Ising model on the 1/5-depleted square lattice: how to share the energy among clusters

The infinite 1/5-depleted square lattice consists of the integer points (x, y) with x + 2y not divisible by 5, with metric R² = x² + y². Each site has a spin σ = ±1, and H = Σ J σᵢσⱼ − Σ h σᵢ, counting each pair once, with couplings labelled by symmetry class.

class | R² | example | pairs per site
1 | 1 | (1,0) to (2,0) | 1
1′ | 1 | (0,1) to (1,1) | 1/2
2′ | 2 | (1,0) to (2,1), ends share 2 class-1 neighbours | 1/2

Bound the ground-state energy per site, E₀, for (J₁, J₁′, J₂′, h) = (12, 3, 9, 16), (8, −1, 7, 6) and (10, 10, 8, 23).

With spatial averages M = ⟨σ⟩ and C = ⟨σᵢσⱼ⟩, the energy per site is E = J₁C₁ + (1/2)J₁′C₁′ + (1/2)J₂′C₂′ − hM. If a cluster's energy ε averages to E over its symmetry images, then E₀ ≥ min ε. Equal shares divide each coefficient by the number of such terms in the cluster. Optimized shares, from a linear program, move weight between terms that are congruent under the lattice's symmetries. Consistent marginals also allow differences of congruent products that are not in H, which average to zero too. Every bound is checked exactly on all states. The clusters need not be nested, and a site's letter also stands for its value.

sites | cluster | terms in M, C₁, C₁′, C₂′ | states up to symmetry
4 | a (1,0), b (2,0), c (0,1), d (1,1) | 4, 2, 1, 1 | 16
5 | a (1,0), b (2,0), c (0,1), d (1,1), e (2,1) | 5, 4, 1, 2 | 32
8 | a (1,0), b (2,0), c (−1,1), d (0,1), e (1,1), f (2,1), g (−1,2), k (0,2) | 8, 8, 1, 4 | 136
12 | a (2,0), b (−1,1), c (0,1), d (1,1), e (2,1), f (0,2), g (2,2), k (0,3), l (1,3), m (2,3), o (3,3), p (0,4) | 12, 8, 4, 4 | 1044

The 5-site cluster can be checked by hand. The table below lists its states up to symmetry, with their sums of the terms in M, C₁, C₁′, C₂′, and their energies.
For (12, 3, 9, 16), equal shares for (M, C₁, C₁′, C₂′) are (−16/5, 3, 3/2, 9/4), which gives ε₁ ≥ −61/5. Adding −(1/10)e − (21/20)d + (17/10)c − (11/20)b, which averages to 0, gives ε₁′ ≥ −9.
For (8, −1, 7, 6), equal shares are (−6/5, 2, −1/2, 7/4), which gives ε₂ ≥ −31/5. Adding −(3/5)e + (7/10)c − (1/10)b, which averages to 0, gives ε₂′ ≥ −5.
For (10, 10, 8, 23), equal shares are (−23/5, 5/2, 5, 2), which gives ε₃ ≥ −94/5. Adding (37/20)e − (91/40)d − (2/5)c + (9/40)b + (3/5)a − (5/8)de − (5/8)ad + (5/4)ab − (1/8)bd + (1/8)ae, which averages to 0, gives ε₃′ ≥ −23/2.

abcde | sums of its terms | 20ε₁ | 10ε₁′ | 20ε₂ | 10ε₂′ | 10ε₃ | 2ε₃′
+++++ | 5, 4, 1, 2 | 40 | 20 | 100 | 50 | −40 | −8
++++− | 3, 0, 1, 0 | −162 | −79 | −82 | −29 | −88 | −23
+++−+ | 3, 0, −1, 0 | −222 | −90 | −62 | −31 | −188 | −23
+++−− | 1, 0, −1, −2 | −184 | −69 | −84 | −30 | −136 | −23
++−++ | 3, 4, −1, 2 | 108 | 20 | 168 | 70 | −48 | −8
++−+− | 1, 0, −1, 0 | −94 | −79 | −14 | −9 | −96 | −23
++−−+ | 1, 0, 1, 0 | −34 | −30 | −34 | −31 | 4 | 17
++−−− | −1, 0, 1, −2 | 4 | −9 | −56 | −30 | 56 | 17
+−+++ | 3, 0, 1, 0 | −162 | −70 | −82 | −39 | −88 | −23
+−++− | 1, 0, 1, −2 | −124 | −49 | −104 | −38 | −36 | −18
+−+−+ | 1, −4, −1, 2 | −244 | −90 | −104 | −50 | −156 | −23
+−+−− | −1, 0, −1, 0 | 34 | 51 | 34 | 31 | −4 | −3
+−−++ | 1, 0, −1, 0 | −94 | −70 | −14 | −19 | −96 | −23
+−−+− | −1, 0, −1, −2 | −56 | −49 | −36 | −18 | −44 | −18
+−−−+ | −1, −4, 1, 2 | −56 | −30 | −76 | −50 | 36 | 17
+−−−− | −3, 0, 1, 0 | 222 | 111 | 62 | 31 | 188 | 37
−++++ | 3, 0, 1, 0 | −162 | −81 | −82 | −41 | −88 | −23
−+++− | 1, −4, 1, 2 | −184 | −90 | −124 | −50 | −56 | −21
−++−+ | 1, 0, −1, −2 | −184 | −71 | −84 | −42 | −136 | −23
−++−− | −1, 0, −1, 0 | 34 | 40 | 34 | 29 | −4 | −6
−+−++ | 1, 0, −1, 0 | −94 | −81 | −14 | −21 | −96 | −23
−+−+− | −1, −4, −1, 2 | −116 | −90 | −56 | −30 | −64 | −21
−+−−+ | −1, 0, 1, −2 | 4 | −11 | −56 | −42 | 56 | 17
−+−−− | −3, 0, 1, 0 | 222 | 100 | 62 | 29 | 188 | 34
−−+++ | 1, 0, 1, −2 | −124 | −51 | −104 | −50 | −36 | −8
−−++− | −1, 0, 1, 0 | 94 | 60 | 14 | 21 | 96 | 14
−−+−+ | −1, 0, −1, 0 | 34 | 49 | 34 | 19 | −4 | 7
−−+−− | −3, 4, −1, 2 | 492 | 280 | 312 | 170 | 228 | 44
−−−++ | −1, 0, −1, −2 | −56 | −51 | −36 | −30 | −44 | −8
−−−+− | −3, 0, −1, 0 | 162 | 60 | 82 | 41 | 88 | 14
−−−−+ | −3, 0, 1, 0 | 222 | 109 | 62 | 19 | 188 | 47
−−−−− | −5, 4, 1, 2 | 680 | 340 | 340 | 170 | 420 | 84

For (12, 3, 9, 16), take σ = −1 only where x + y ≡ 0 mod 2 (8-site cell). Its moments (M, C₁, C₁′, C₂′) are (0, −1, −1, 1), so E₀ ≤ −9. The table gives a lowest state of each cluster under equal shares, and its lower bounds. Gaps, in brackets, are relative to the ordering energy (a uniformly random configuration’s energy minus this one’s), 9. Consistent marginals gain nothing over optimized shares on these clusters.

sites | lowest state | equal | optimized
4 | +++− | −14 (56%) | −34/3 (26%)
5 | +−+−+ | −61/5 (36%) | −9
8 | ++++−++− | −19/2 (5.6%) | −9
12 | ++−+−++−+−++ | −43/3 (59%) | −34/3 (26%)

So E₀ = −9. On 4 sites equal shares pick +++−, which, averaged over the cluster's symmetries, gives ⟨c⟩ = 1 but ⟨d⟩ = −1, although these are congruent.

For (8, −1, 7, 6), take σ = −1 only where 2x − y ≡ 1, 4 mod 5 (4-site cell). Its moments are (0, −1, 1, 1), so E₀ ≤ −5. Gaps, in brackets, are relative to the ordering energy, 5. Consistent marginals gain nothing over optimized shares on these clusters. An entry “same” repeats the bound to its left.

sites | lowest state | equal | optimized
4 | −+++ | −8 (60%) | −19/3 (27%)
5 | −+++− | −31/5 (24%) | −5
8 | +−+−−+−+ | −5 | same
12 | ++++−−−−++++ | −13/2 (30%) | −19/3 (27%)

So E₀ = −5. On 4 sites equal shares pick −+++, which gives ⟨a⟩ = −1 but ⟨d⟩ = 1.

For (10, 10, 8, 23), take σ = −1 only where 2x − y ≡ 2 mod 5 (4-site cell). Its moments are (1/2, 0, 0, 0), so E₀ ≤ −23/2. Gaps, in brackets, are relative to the ordering energy, 23/2. Consistent marginals gain nothing over optimized shares on these clusters.

sites | lowest state | equal | optimized
4 | +++− | −41/2 (78%) | −14 (22%)
5 | +++−+ | −94/5 (63%) | −23/2
8 | ++++−++− | −33/2 (43%) | −23/2
12 | ++−+−++−+−++ | −56/3 (62%) | −14 (22%)

So E₀ = −23/2. On 4 sites equal shares pick +++−, which gives ⟨b⟩ = 1 but ⟨d⟩ = −1.

The linear programs for the two largest clusters took 0.07 s on 8 sites and 0.3 s on 12 sites.